The occupation of 8b₂ in o-benzyne from density matrices under an energy cap

o-Benzyne, C₆H₄, has the SMILES C1#CC=CC=C1, whose order numbers its heavy atoms. It is held planar, with these (y, z) in Å and their images under y → −y: C1 (−0.63, 1.55), C3 (1.46, 0.45), C4 (0.70, −0.75), H on C3 (2.55, 0.45), H on C4 (1.23, −1.70). Ĥ is the Coulomb Hamiltonian of 8 electrons (32 more are frozen) in 8 orbitals: 1b₁² 10a₁² 2b₁² 1a₂² of Hartree–Fock (RHF) in cc-pVDZ, and the lowest 4 of the 14 virtual combinations closest to the STO-3G space. Its rounded integrals define a finite-basis problem, not the continuum one. Energies are in mEh, with totals counted from E(RHF) = −229.404 Eh. The Fock levels are 1b₁ −524, 10a₁ −370, 2b₁ −352, 1a₂ −350, 8b₂ 128, 3b₁ 206, 2a₂ 259 and 3a₂ 477. Percentages are uncertified weights of vectors in excitations i → a of the RHF determinant (only the largest are listed).

ψ is the lowest of 480 ¹A₁ states (in C₂v), and A is the occupation of 8b₂, the number of electrons in that orbital. Operators are projected on these states. Enclose ⟨A⟩ in ψ by semidefinite programs over the 334 elements of the one- and two-electron density matrices, given the electron number N, the spin S and an upper bound U on the energy. Bounds are rounded outwards. Widths are taken from the printed bounds; other table entries, intermediate steps and diagnostics use unrounded values.

The one-electron matrix of A has the rounded eigenvalues 0 (×7), 1. Filling the unrounded ones from either end with 4 pairs gives A₋ = 0 ≤ A ≤ A₊ = 2. Every state has ⟨O†O⟩ ≥ 0 for O ~ aa (D), a†a† (Q) and a†a (G), and ⟨O†O + OO†⟩ ≥ 0 for aaa (T1) and a†aa (T2). For O ~ a†a that keep its spin and spatial symmetry, the eigenstate ψ also obeys 6 Brillouin equations ⟨[Ĥ, O]⟩ = 0 (B) and, being the lowest, stability, ⟨[O†, [Ĥ, O]]⟩ ≥ 0 (St). So ⟨A⟩ lies between the extremes of A over all density matrices that pass these tests and have ⟨Ĥ⟩ ≤ U; no gap is needed. With U = −109.24, from full CI, verified dual solutions give these intervals, whose widths are in units of 0.106, the distance from RHF's 0 to the uncertified true 0.106:
conditions | largest block | seconds | energy ≥ | ⟨A⟩ | width
D and occupations ≤ 2 | 14 | 0.16 | −1974 | [A₋, A₊] | 19
DQ | 14 | 0.29 | −1181 | [A₋, 2.00] | 19
DQG | 20 | 0.68 | −128 | [0.01, 0.35] | 3.2
DQG + B | 20 | 0.70 | −128 | [0.01, 0.35] | 3.2
DQG + T1 + T2 | 144 | 19 | −110.4 | [0.072, 0.152] | 0.75
DQG + T1 + T2 + B | 144 | 18 | −110.4 | [0.072, 0.152] | 0.75

B removes under 3% of the DQG width. It cannot raise the energy bound, since the relaxed set is closed under orbital rotations. T1 and T2 take the distance from that bound to U from 18.76 to 1.16, for which a square-root law predicts a width of 0.34×√(1.16/18.76) ≈ 0.085; it is 0.08. Keeping occupations between 0 and 2, DQG + B gives [0.00, 0.45] without D, [0.01, 0.39] without Q and [A₋, 2.00] without G.

On states of this N and S, with the squares O†O sorted by O's spin, the DQG certificates read, with rounded multipliers, A − 0.01 ⪰ 0.00135(U − Ĥ) + squares, whose mean in ψ includes 54% from singlet G, 25% from triplet G and 8.1% from singlet D; and 0.35 − A ⪰ 0.00796(U − Ĥ) + squares, whose mean in ψ includes 53% from singlet G, 15% from triplet G and 13% from singlet D. DQG's extreme one-electron density matrices (uncertified) differ most in:
element | of A | at the minimum | in ψ | at the maximum
8b₂ | 1 | 0.015 | 0.106 | 0.345
10a₁ | 0 | 1.984 | 1.895 | 1.693
2b₁ | 0 | 1.924 | 1.926 | 1.887
1a₂ | 0 | 1.910 | 1.916 | 1.890
The minimum has a violated doublet T2 condition, led by a†(1a₂) a(1b₁) a(3b₁). The maximum has a violated doublet T2 condition, led by a†(10a₁) a(8b₂) a(10a₁).

Looser caps give these intervals, beside the extremes over genuine states under the same cap:
cap U | all ¹A₁ states (uncertified) | DQG | DQG + B | DQG + B + St
none | – | [A₋, A₊] | [A₋, A₊] | [A₋, A₊]
0 (RHF) | [0.00, 0.86] | [A₋, 0.97] | [A₋, 0.97] | [A₋, 0.97]
−98.6 (CISD) | [0.02, 0.27] | [0.00, 0.43] | [0.00, 0.43] | [0.00, 0.43]
−109.24 (full CI) | [0.1025, 0.1097] | [0.01, 0.35] | [0.01, 0.35] | [0.01, 0.35]